Two electrons in a hard sphere of radius 0.25

In atomic units two electrons have H = −½∇₁² − ½∇₂² + 1/r₁₂, in the continuum ball r < 0.25, with ψ = 0 at its wall. Enclose E, the second ¹S level.

Bounds are rounded outwards (lower ones, floors and orbital energies down, and upper ones and Ritz values up). Gaps and differences come from the printed numbers.

Inside the ball 1/r₁₂ ≥ 2, which leaves independent electrons. Their orbitals, bounded by local energies and named as in hydrogen, put floors under the first levels. The last column is an estimate from above, from the largest basis below.
level | orbitals | their energies | floor | Ritz value
1 | 1s 1s | 78.9, 78.9 | 159.8 | 165.0
2 | 2p 2p | 161.5, 161.5 | 325.0 | 330.6
3 | 1s 2s | 78.9, 315.8 | 396.7 | 403.0
4 | 3d 3d | 265.7, 265.7 | 533.4 | 539.0
5 | 2s 2s | 315.8, 315.8 | 633.6 | 639.2
Given a floor ρ under level 3, Temple's inequality is E ≥ ⟨H⟩ − variance/(ρ − ⟨H⟩) for ⟨H⟩ < ρ. Lehmann's method optimizes it, and can use any later floor that exceeds the previous level's Ritz value, as at levels 3, 4 and 5.

Let x₁, x₂ and x₁₂ be the distances in units of the radius. Trial functions are (1 − x₁)(1 − x₂) times a polynomial Q in them.

All Q up to a given degree, with gaps relative to ⟨1/r₁₂⟩ ≈ 7.46:
degree | functions | level whose floor is used | Lehmann lower | Ritz upper | relative gap | seconds, given the integrals
1 | 3 | 3 | 158 | 364 | 28 | 0.01
2 | 7 | 4 | 164 | 337.7 | 23 | 0.01
3 | 13 | 4 | 327.9 | 331.11 | 0.43 | 0.02
4 | 22 | 5 | 330.28 | 330.607 | 0.044 | 0.02
5 | 34 | 5 | 330.540 | 330.5613 | 0.0029 | 0.02
7 | 70 | 5 | 330.558529 | 330.5586218 | 1.2e-5 | 0.03
9 | 125 | 5 | 330.5586154 | 330.55861647 | 1.4e-7 | 0.04
11 | 203 | 5 | 330.55861623 | 330.55861645 | 2.9e-8 | 0.07
The first of these printed bounds to beat the floor 325.0 is at degree 3.

At degree 5, keeping only some powers of x₁₂, with the best Ritz value standing for E:
powers | functions | Lehmann | Ritz | E − Lehmann | Ritz − E
0 only | 12 | no bound | 403.1 | – | 73
0, 2, 4 | 20 | 330.43 | 330.587 | 0.13 | 0.028
0, 1 | 21 | 290 | 342 | 41 | 11

The best function's kinetic energy is 323.1 (uncertified). As the radius varies:
radius | lower | upper
0.15 | 909.908 | 909.909
0.2 | 514.163 | 514.164
0.25 | 330.558 | 330.559
0.3 | 230.589 | 230.590